Sharing the kinetic energy among the terms of the potential 0.25 ln r + r

In the continuum in three dimensions, H = −∇² + V(r) (ħ = 1, mass ½), with V(r) = 0.25 ln r + r. Bound the lowest level E for ℓ = 0, ℓ = 1 and ℓ = 3 by splitting H into two one-term problems. Errors, in brackets, are relative to the kinetic energy.

Bounds are rounded outwards (lower ones down, upper ones up), and the scaled levels ε are rounded down. Errors come from the printed numbers.

Give each term a share x of T = −∇². The lowest level of a sum is at least the sum of the lowest levels, which by scaling are 0.25[ε − ½ ln(0.25/x)] for 0.25 ln r and x^(1/3) ε for r. Each ε is the level for coefficients of unit size. It depends on λ, where the centrifugal term is (λ² − ¼)/r². Validated node counts bound ε from below. The best shares make ⟨T⟩ equal in the pieces' own ground states. Next, λ²/r² can have its own shares y, so that a piece's kinetic part is proportional to x(−d²/dr² − 1/(4r²)) + yλ²/r², and its own λ is λ√(y/x). The best y make the pieces agree on ⟨1/r²⟩ too. Moments are uncertified, as is a piece's slack, which is its energy in the true state minus its lowest level. Errors are measured from the middle of the true level's interval.

For ℓ = 0, λ = 0.5, and the true level has 2.414044 < E < 2.414045, ⟨T⟩ ≈ 0.865 and ⟨1/r²⟩ ≈ 1.27. With ε = 1.04433 and 2.3381, equal shares give 0.3477 + 1.8558, or E ≥ 2.203 (24%), and ⟨T⟩ ≈ 0.250 and 1.24. Shares 0.145 and 0.855 give 0.19299 + 2.21914, or E ≥ 2.4121 (0.22%), with ⟨T⟩ ≈ 0.862 and 0.865, and ⟨1/r²⟩ ≈ 1.40 and 1.25. With both kinds of share:
term | x | y | own λ | ε | level | ⟨1/r²⟩ | share of slack
0.25 ln r | 0.13 | 0.174 | 0.57846 | 1.10619 | 0.194807 | 1.27 | 87%
r | 0.87 | 0.826 | 0.48719 | 2.32367 | 2.218269 | 1.27 | 13%
This sums to E ≥ 2.41307 (0.11%), so y removes 50% of the error. The radial function exp(−½(r/b)²) has ⟨H⟩ ≈ 1.5/b² + 0.00456125 + 0.25 ln b + 1.12838b. At b = 1.32 that is 0.8609 + 0.0740 + 1.4895, so E ≤ 2.425 (1.3%). The radial function exp(−½(r/b)^1.7) has ⟨H⟩ ≈ 1.109878/b² + 0.0380366 + 0.25 ln b + 1.306549b. At b = 1.13 that is 0.869197 + 0.068591 + 1.476400, so E ≤ 2.41419 (0.017%).

For ℓ = 1, λ = 1.5, and the true level has 3.542344 < E < 3.542345, ⟨T⟩ ≈ 1.21 and ⟨1/r²⟩ ≈ 0.340. With ε = 1.64114 and 3.36125, equal shares give 0.497 + 2.668, or E ≥ 3.16 (32%), and ⟨T⟩ ≈ 0.250 and 1.78. Shares 0.104 and 0.896 give 0.30065 + 3.24044, or E ≥ 3.5410 (0.11%), with ⟨T⟩ ≈ 1.20 and 1.21, and ⟨1/r²⟩ ≈ 0.361 and 0.338. With both kinds of share:
term | x | y | own λ | ε | level | ⟨1/r²⟩
0.25 ln r | 0.081 | 0.117 | 1.8028 | 1.76904 | 0.301384 | 0.340
r | 0.919 | 0.883 | 1.4703 | 3.33323 | 3.240687 | 0.340
This sums to E ≥ 3.54207 (0.023%), so y removes 80% of the error. The radial function r exp(−½(r/b)^1.7) has ⟨H⟩ ≈ 1.715401/b² + 0.1322474 + 0.25 ln b + 1.8112324b. At b = 1.19 that is 1.211356 + 0.175736 + 2.155367, so E ≤ 3.54246 (0.0095%).

For ℓ = 3, λ = 3.5, and the true level has 5.3428690 < E < 5.3428691, ⟨T⟩ ≈ 1.77 and ⟨1/r²⟩ ≈ 0.116. With ε = 2.28414 and 5.05092, equal shares give 0.658 + 4.009, or E ≥ 4.66 (39%), and ⟨T⟩ ≈ 0.250 and 2.67. Shares 0.0707 and 0.9293 give 0.413158 + 4.928966, or E ≥ 5.34212 (0.042%), with ⟨T⟩ ≈ 1.77 and 1.77, and ⟨1/r²⟩ ≈ 0.120 and 0.116. With both kinds of share:
term | x | y | own λ | ε | level | ⟨1/r²⟩
0.25 ln r | 0.052 | 0.0754 | 4.2146 | 2.44079 | 0.4139204 | 0.116
r | 0.948 | 0.9246 | 3.4565 | 5.01739 | 4.9288693 | 0.116
This sums to E ≥ 5.342789 (0.0045%), so y removes 89% of the error. The radial function r³ exp(−½(r/b)^1.7) has ⟨H⟩ ≈ 2.8123423/b² + 0.2307631 + 0.25 ln b + 2.6055242b. At b = 1.26 that is 1.7714426 + 0.2885410 + 3.2829605, so E ≤ 5.342945 (0.0043%).